Three-index conditions on a few orbitals: sulfur trioxide (SO₃), (12e, 10o)

The model geometry is planar D3h, with these bond lengths in Å: each S–O 1.44. H is the Coulomb Hamiltonian of 12 electrons in the 10 natural orbitals of a ¹A₁ CASSCF/cc-pVDZ solution, with 14 inner orbitals (8 a₁, 1 b₁, 5 b₂) kept full. This finite model is defined by its integrals in double precision, and its lower bounds say nothing about the continuum.

Orbitals (C2v labels; main atomic weights):
1 (a₁): σ(S–O); O 2p 51%, S 3s 46%
2 (b₁): π(S–O); S 3p 51%, O 2p 48%
3 (a₂): nonbonding π; O2/O3 2p 97%
4 (b₁): nonbonding π; O1 2p 65%, O2/O3 2p 32%
5 (a₁): σ(S–O1); O1 2p 50%, O2/O3 2p 28%
6 (b₂): σ(S–O2, S–O3); O2/O3 2p 76%, S 3p 18%
7 (b₁): π*(S–O); O 2p 50%, S 3p 48%
8 (a₁): σ*(S–O); S 3s 46%, O 2p 44%
9 (a₁): σ*(S–O1); S 3p 41%, O1 2p 13%, non-valence 24%
10 (b₂): σ*(S–O2, S–O3); S 3p 41%, O2/O3 2p 21%, non-valence 24%

The determinant Φ with occupations |2222220000⟩ lies at −621.9848 hartree. E is H's lowest singlet eigenvalue, in millihartree (mEh) from there, and −E will be called the correlation energy. On which orbitals must T1 and T2′ be imposed to mend the DQG lower bound?

Energy bounds are rounded outwards (lower ones down, upper ones up). The gaps and percentages that follow come from the printed numbers.

⟨H⟩ is linear in the one- and two-electron density matrices (the moments), so its minimum under conditions that every state obeys is a lower bound, here certified in interval arithmetic. The minimizing moments are called the optimum. With annihilators a, occupations n = a†a and their total N, ⟨B†B⟩ ≥ 0 for any linear combination B of monomials aa (D), a†a† (Q) or a†a (G). For aaa (T1) or a†aa (T2), the three-electron terms cancel in ⟨B†B + BB†⟩ ≥ 0. T2′ is ⟨B†B + CC†⟩ ≥ 0, where C is of type a†aa and B adds single annihilators to it. The moments are spin-invariant, and obey the sum rules ⟨X(N − 12)⟩ = ⟨XS_z⟩ = 0 for X = 1 or a†a.

Full CI (3,564 ¹A₁ functions) gives a state Ψ with the leading weights |2222220000⟩ 0.923, |2212211100⟩ 0.0098, |2221121100⟩ 0.0098, |2220222000⟩ 0.0069, |2202222000⟩ 0.0069, |1122221100⟩ 0.0033 and occupations 1.986, 1.985, 1.969, 1.969, 1.966, 1.966, 0.075, 0.051, 0.016, 0.016. Ψ proves E ≤ −137.844 and is numerically exact, so a lower bound's gap to that is its own slack. DQG gives E ≥ −154.87 in 0.6 s, a gap of 17.026 mEh, or 12% of the correlation energy.

Restricted to k orbitals, T1 and T2′ are matrices with one row for each operator, or k(2k² − k + 1) spin-adapted rows. The DQG optimum, with (uncertified) occupations 1.982, 1.979, 1.959, 1.959, 1.963, 1.963, 0.087, 0.065, 0.020, 0.020, violates them by over 10⁻⁵ on 4 of the 45 pairs, 38 of the 120 triples and 136 of the 210 quadruples of orbitals. An eigenvalue is the least value of a condition's mean square over B with coefficients of norm 1. Each line below adds the conditions on one of the most violated sets to DQG, or on all sets of a size at once, as separate matrices.
orbitals | rows | lowest eigenvalue | E ≥ | DQG gap closed
{1,8} | 14 | −0.0013 | −154.84 | 0.2%
{1,9} | 14 | −0.0012 | −154.86 | 0.1%
{8,9,10} | 48 | −0.0024 | −154.76 | 0.6%
{1,2,9} | 48 | −0.0022 | −154.77 | 0.6%
{1,2,10} | 48 | −0.0022 | −154.77 | 0.6%
{1,2,7,8} | 116 | −0.0038 | −154.31 | 3.3%
{5,6,9,10} | 116 | −0.0037 | −154.30 | 3.3%
{1,5,8,9} | 116 | −0.0034 | −153.95 | 5.4%
{6,8,9,10} | 116 | −0.0030 | −154.20 | 3.9%
all pairs | 630 | – | −154.84 | 0.2%
all triples | 5760 | – | −154.17 | 4.1%

Now grow the best of those quadruples, 1 [σ(S–O)], 5 [σ(S–O1)], 8 [σ*(S–O)] and 9 [σ*(S–O1)], by adding each time the orbital that exposes the lowest eigenvalue. The DQG optimum violates T1 on the set. Take B₁ = a₈↑a₅↑a₁↓ and B₂ = a₉↑a₅↑a₁↓ (braces are anticommutators).
rounded mean of | Ψ | DQG
{B₁†, B₁} = n₁↓n₅↑n₈↑ + (1−n₁↓)(1−n₅↑)(1−n₈↑) = 1 − n₁↓ − n₅↑ − n₈↑ + n₁↓n₅↑ + n₁↓n₈↑ + n₅↑n₈↑ | 0.0146 | 0.0202
{B₂†, B₂} = n₁↓n₅↑n₉↑ + (1−n₁↓)(1−n₅↑)(1−n₉↑) | 0.0033 | −0.0003
{B₁†, B₂} = [n₁↓n₅↑ − (1−n₁↓)(1−n₅↑)]a†₈↑a₉↑ = −(1 − n₁↓ − n₅↑)a†₈↑a₉↑ | 0.0041 | 0.0047
The last column's −0.0003 for B₂ is already impossible, and the cross term makes it worse. For B = B₁ − 3B₂, ⟨B†B + BB†⟩ = 0.0202 − 9×0.0003 − 6×0.0047 = −0.0107, against 0.0197 in Ψ.
The DQG optimum violates T2′ on the set. For B = a†₁↓a₈↑a₁↑, {B†, B} = n₁↑(1−n₁↓)n₈↑ + (1−n₁↑)n₁↓(1−n₈↑) = n₁↓ − n₁↑n₁↓ + n₁↑n₈↑ − n₁↓n₈↑ has the mean 0.0034 in Ψ, but −0.0011 in that optimum. With 116 rows on {1,5,8,9} (0.7 s), E ≥ −153.95: 5.4% of the DQG gap is closed.

Adding orbital 2, 3, 4, 6, 7 or 10 would expose an eigenvalue of −0.0012, −0.00033, −0.00066, −0.0014, −0.0011 or −0.0042, so 10 [σ*(S–O2, S–O3)] is next. The previous optimum violates T1 on the enlarged set. Take B₁ = a₁₀↑a₉↑a₅↓ and B₂ = a₁₀↑a₈↑a₁↓.
rounded mean of | Ψ | optimum
{B₁†, B₁} = n₅↓n₉↑n₁₀↑ + (1−n₅↓)(1−n₉↑)(1−n₁₀↑) = 1 − n₅↓ − n₉↑ − n₁₀↑ + n₅↓n₉↑ + n₅↓n₁₀↑ + n₉↑n₁₀↑ | 0.01339 | 0.01551
{B₂†, B₂} = n₁↓n₈↑n₁₀↑ + (1−n₁↓)(1−n₈↑)(1−n₁₀↑) | 0.00377 | 0.00054
{B₁†, B₂} = [n₁₀↑ + (1−n₁₀↑)]a†₅↓a†₉↑a₈↑a₁↓ = a†₅↓a†₉↑a₈↑a₁↓ | −0.00244 | −0.00381
In the last column the cross term's size exceeds the Cauchy–Schwarz limit √(0.01551×0.00054) = 0.00289. For B = B₁ + 3B₂, ⟨B†B + BB†⟩ = 0.01551 + 9×0.00054 − 6×0.00381 = −0.00249, against 0.03268 in Ψ.
The previous optimum violates T2′ on the enlarged set. Take B₁ = a†₅↓a₁₀↑a₅↑, B₂ = a†₉↓a₁₀↑a₉↑, B₃ = a†₁₀↓a₉↑a₈↑ and B₄ = a†₉↓a₁₀↑a₈↑, with {B₁†, B₃} = 0.
rounded mean of | Ψ | optimum
{B₁†, B₁} = n₅↑(1−n₅↓)n₁₀↑ + (1−n₅↑)n₅↓(1−n₁₀↑) = n₅↓ − n₅↑n₅↓ + n₅↑n₁₀↑ − n₅↓n₁₀↑ | 0.01032 | 0.00848
{B₂†, B₂} = n₉↑(1−n₉↓)n₁₀↑ + (1−n₉↑)n₉↓(1−n₁₀↑) | 0.00588 | 0.00673
{B₃†, B₃} = n₈↑n₉↑(1−n₁₀↓) + (1−n₈↑)(1−n₉↑)n₁₀↓ | 0.00543 | 0.00377
{B₄†, B₄} = n₈↑(1−n₉↓)n₁₀↑ + (1−n₈↑)n₉↓(1−n₁₀↑) | 0.00543 | 0.00313
{B₁†, B₂} = [n₁₀↑ + (1−n₁₀↑)]a†₅↑a†₉↓a₉↑a₅↓ = a†₅↑a†₉↓a₉↑a₅↓ | −0.00256 | −0.00258
{B₁†, B₄} = [n₁₀↑ + (1−n₁₀↑)]a†₅↑a†₉↓a₈↑a₅↓ = a†₅↑a†₉↓a₈↑a₅↓ | 0.00207 | 0.00250
{B₂†, B₃} = [n₉↑ + (1−n₉↑)]a†₁₀↑a†₁₀↓a₉↓a₈↑ = a†₁₀↑a†₁₀↓a₉↓a₈↑ | 0.00100 | 0.00128
{B₂†, B₄} = [(1−n₉↓)n₁₀↑ − n₉↓(1−n₁₀↑)]a†₉↑a₈↑ = −(n₉↓ − n₁₀↑)a†₉↑a₈↑ | 0.00100 | 0.00095
{B₃†, B₄} = −[n₈↑ + (1−n₈↑)]a†₉↑a†₉↓a₁₀↓a₁₀↑ = −a†₉↑a†₉↓a₁₀↓a₁₀↑ | −0.00088 | −0.00319
For B = B₁ + B₂ − 2B₃ − 2B₄, the last column gives ⟨B†B + BB†⟩ = 0.00848 + 0.00673 + 4×0.00377 + 4×0.00313 − 2×0.00258 − 4×0.00250 − 4×0.00128 − 4×0.00095 − 8×0.00319 = −0.00679, against 0.03120 in Ψ. With 230 rows on {1,5,8,9,10} (0.8 s), E ≥ −153.52: 7.9% of the DQG gap is closed.

Adding orbital 2, 3, 4, 6 or 7 would expose an eigenvalue of −0.0014, −0.00060, −0.0012, −0.0043 or −0.0010, so 6 [σ(S–O2, S–O3)] is next. The previous optimum violates T1 on the enlarged set. Take B₁ = a₁₀↑a₉↑a₆↑ and B₂ = a₁₀↑a₈↑a₆↑.
rounded mean of | Ψ | optimum
{B₁†, B₁} = n₆↑n₉↑n₁₀↑ + (1−n₆↑)(1−n₉↑)(1−n₁₀↑) = 1 − n₆↑ − n₉↑ − n₁₀↑ + n₆↑n₉↑ + n₆↑n₁₀↑ + n₉↑n₁₀↑ | 0.0099 | 0.0093
{B₂†, B₂} = n₆↑n₈↑n₁₀↑ + (1−n₆↑)(1−n₈↑)(1−n₁₀↑) | 0.0019 | −0.0002
{B₁†, B₂} = [n₆↑n₁₀↑ − (1−n₆↑)(1−n₁₀↑)]a†₉↑a₈↑ = −(1 − n₆↑ − n₁₀↑)a†₉↑a₈↑ | −0.0041 | −0.0044
The last column's −0.0002 for B₂ is already impossible, and the cross term makes it worse. For B = B₁ + 2B₂, ⟨B†B + BB†⟩ = 0.0093 − 4×0.0002 − 4×0.0044 = −0.0091, against 0.0011 in Ψ.
The previous optimum violates T2′ on the enlarged set. Take B₁ = a†₅↓a₁₀↑a₆↑, B₂ = a†₆↓a₈↑a₆↑ and B₃ = a†₁₀↓a₁₀↑a₈↑.
rounded mean of | Ψ | optimum
{B₁†, B₁} = (1−n₅↓)n₆↑n₁₀↑ + n₅↓(1−n₆↑)(1−n₁₀↑) = n₅↓ − n₅↓n₆↑ − n₅↓n₁₀↑ + n₆↑n₁₀↑ | 0.01120 | 0.01063
{B₂†, B₂} = n₆↑(1−n₆↓)n₈↑ + (1−n₆↑)n₆↓(1−n₈↑) | 0.00635 | 0.00472
{B₃†, B₃} = n₈↑n₁₀↑(1−n₁₀↓) + (1−n₈↑)(1−n₁₀↑)n₁₀↓ | 0.00409 | 0.00158
{B₁†, B₂} = −[n₆↑ + (1−n₆↑)]a†₆↓a†₁₀↑a₈↑a₅↓ = −a†₆↓a†₁₀↑a₈↑a₅↓ | −0.00202 | −0.00176
{B₁†, B₃} = [n₁₀↑ + (1−n₁₀↑)]a†₆↑a†₁₀↓a₈↑a₅↓ = a†₆↑a†₁₀↓a₈↑a₅↓ | 0.00207 | 0.00275
{B₂†, B₃} = −[n₈↑ + (1−n₈↑)]a†₆↑a†₁₀↓a₁₀↑a₆↓ = −a†₆↑a†₁₀↓a₁₀↑a₆↓ | 0.00256 | 0.00218
For B = B₁ + 2B₂ − 3B₃, the last column gives ⟨B†B + BB†⟩ = 0.01063 + 4×0.00472 + 9×0.00158 − 4×0.00176 − 6×0.00275 − 12×0.00218 = −0.00597, against 0.02219 in Ψ. With 402 rows on {1,5,6,8,9,10} (1.4 s), E ≥ −150.97: 23% of the DQG gap is closed.

Adding orbital 2, 3, 4 or 7 would expose an eigenvalue of −0.0024, −0.00093, −0.0013 or −0.0015, so 2 [π(S–O)] is next. With 644 rows on {1,2,5,6,8,9,10} (1.5 s), E ≥ −150.47: 26% of the DQG gap is closed.

Adding orbital 3, 4 or 7 would expose an eigenvalue of −0.0028, −0.0033 or −0.0036, so 7 [π*(S–O)] is next. With 968 rows on {1,2,5,6,7,8,9,10} (3.2 s), E ≥ −149.12: 34% of the DQG gap is closed.

Adding orbital 3 or 4 would expose an eigenvalue of −0.0044 or −0.0050, so 4 [nonbonding π] is next. With 1,386 rows on {1,2,4,5,6,7,8,9,10} (7.5 s), E ≥ −145.76: 54% of the DQG gap is closed.

Orbital 3 [nonbonding π] comes last. With 1,910 rows on {1,2,3,4,5,6,7,8,9,10} (13 s), E ≥ −138.780: 95% of the DQG gap is closed, and 0.936 mEh (0.68% of the correlation energy) is left.

So 9 of the 10 orbitals, with 73% of the rows, bring 57% of what all 10 gain.